Free energy of the Ising antiferromagnet on the square lattice

The infinite square lattice has a site at each integer (x,y). Bonds join sites that differ by (1,0) or (0,1). Each site has a spin + or −, and δᵢⱼ is 1 for equal spins and 0 otherwise. The Boltzmann weight has a factor (1/2)^δᵢⱼ for each bond. Up to a shift of the energy's zero, that is H = −ΣJσᵢσⱼ with βJ = −0.347. Z sums these weights on a box of N sites with free boundaries. Bound p = lim (ln Z)/N, which is −βf per site.

Bounds are rounded outwards (lower ones down, upper ones up). Gaps and percentages come from the printed numbers.

Label sublattices by x + y mod 2, and give the states +, − independent probabilities (9/10, 1/10) on sublattice 0; (1/10, 9/10) on sublattice 1. By Gibbs–Bogoliubov, p is at least any state's entropy plus its mean log weight, here 0.3251 + (9/25) ln(1/2), so p ≥ 0.0755.

Order the sites by y, then x, and write the weight as a product of one factor W per site, which depends on that site and on a few earlier ones, its shield. Summing over the last site turns its W into a number R(shield), and so on backwards, so each site multiplies Z by between min R and max R. Moving a positive factor from some sites in one W to their translates in another leaves p unchanged, and can make R more even. Site 0 is the origin, and its shield is the first k of 1, 2, … = (−1,0), (0,−1), (1,−1), (2,−1), (3,−1), (−2,0), (4,−1), (−3,0), (5,−1), (−4,0), (6,−1), (−5,0), (7,−1). Shield states are listed up to reversing all spins.

With nothing moved, only the sites that interact with site 0 matter.
W = (1/2)^(δ₀₁ + δ₀₂), so R(++) = 1/4 + 1 = 5/4, R(+−) = 2×1/2 = 1.
Hence 1 ≤ e^p ≤ 5/4, and 0.000 ≤ p ≤ 0.224.

At k = 3, move factors from 1,2 to 0,3 and 2,3 to 1,0.
W = (1/2)^(δ₀₁ + δ₀₂) · (14/11)^(δ₀₃ − δ₁₂) · (13/14)^(δ₀₁ − δ₂₃), so R(+++) = 1/4 + 11/13 = 57/52, R(++−) = 143/784 + 1 = 927/784, R(+−+) = 13/22 + 1/2 = 12/11, R(+−−) = 1/2 + 98/143 = 339/286.
Hence 12/11 ≤ e^p ≤ 339/286, and 0.087 ≤ p ≤ 0.171.

At k = 4, move factors from 1,2 to 0,3; 1,3 to 0,4 and 2,3 to 1,0.
W = (1/2)^(δ₀₁ + δ₀₂) · (23/18)^(δ₀₃ − δ₁₂) · (31/33)^(δ₀₄ − δ₁₃) · (11/12)^(δ₀₁ − δ₂₃), so R(++++) = 1.159, R(+++−) = 1.120, R(++−+) = 0.168 + 1 = 1.168, R(++−−) = 1.119, R(+−++) = 0.586 + 0.532 = 1.118, R(+−+−) = 1.123, R(+−−+) = 1.167, R(+−−−) = 1.155.
Hence, rounding outwards, 1.117 ≤ e^p ≤ 1.169, and 0.110 ≤ p ≤ 0.157.

At k = 6, move factors from 1,2 to 0,3; 1,3 to 0,4; 1,4 to 0,5; 2,3 to 1,0 and 2,4 to 6,0.
W = (1/2)^(δ₀₁ + δ₀₂) · (33/26)^(δ₀₃ − δ₁₂) · (14/15)^(δ₀₄ − δ₁₃) · (47/46)^(δ₀₅ − δ₁₄) · (12/13)^(δ₀₁ − δ₂₃) · (40/39)^(δ₀₆ − δ₂₄). The 32 sums run from R(++++++) = 0.250 + 0.873 = 1.123 to R(+++−−−) = 0.268 + 0.894 = 1.162.
Hence, rounding outwards, 1.122 ≤ e^p ≤ 1.163, and 0.115 ≤ p ≤ 0.152.

Next, arbitrary moved factors are optimized for each side separately, the lower one by a local search. The upper bound is then the Markov entropy decomposition, which replaces the entropy per site by that of a site given its shield. Gaps are relative to Δ = p, the gain over uniformly random states, which is 0.134 at the midpoint of the best bounds.
k | shield states | p ≥ | p ≤ | gap/Δ | time
2 | 2 | 0.000 | 0.224 | 167% | 0.08 s
3 | 4 | 0.088 | 0.169 | 60% | 0.09 s
4 | 8 | 0.116 | 0.149 | 25% | 0.1 s
5 | 16 | 0.122 | 0.148 | 19% | 0.1 s
7 | 64 | 0.128 | 0.140 | 9.0% | 0.1 s
9 | 256 | 0.1313 | 0.1364 | 3.8% | 0.2 s
11 | 1,024 | 0.1326 | 0.1352 | 1.9% | 1 s
13 | 4,096 | 0.1332 | 0.1346 | 1.0% | 18 s

Adding (1,−1) at k = 3 divides the gap by 2.8, while adding (3,−1) at k = 5 removes 21% of it. The table's lower bounds first beat the product state's at k = 3. The Bethe approximation, 0.1178, lies 11% of Δ below the best lower bound. At k = 9, the upper bound is 0.224 with nothing moved, no better with one-site factors, 0.1371 with pairs, no better with triples and 0.1364 with four-site factors, as with all factors.

The local distribution that attains the k = 13 upper bound has, uncertified, ⟨δᵢⱼ⟩ = 0.279, against 0.180 in the product state. With the weight (1/2)^(δᵢⱼ) changed to w^(δᵢⱼ), w = 5/11 gives p ≤ 0.0868 and w = 11/20 gives p ≤ 0.1922. As p is convex in ln w, with slope 2⟨δᵢⱼ⟩, chords to p ≥ 0.1332 prove 0.243 ≤ ⟨δᵢⱼ⟩ ≤ 0.310, averaged over bonds. For the entropy s = p − 2⟨δᵢⱼ⟩ ln(1/2) that means 0.470 ≤ s ≤ 0.565, out of ln 2 = 0.693.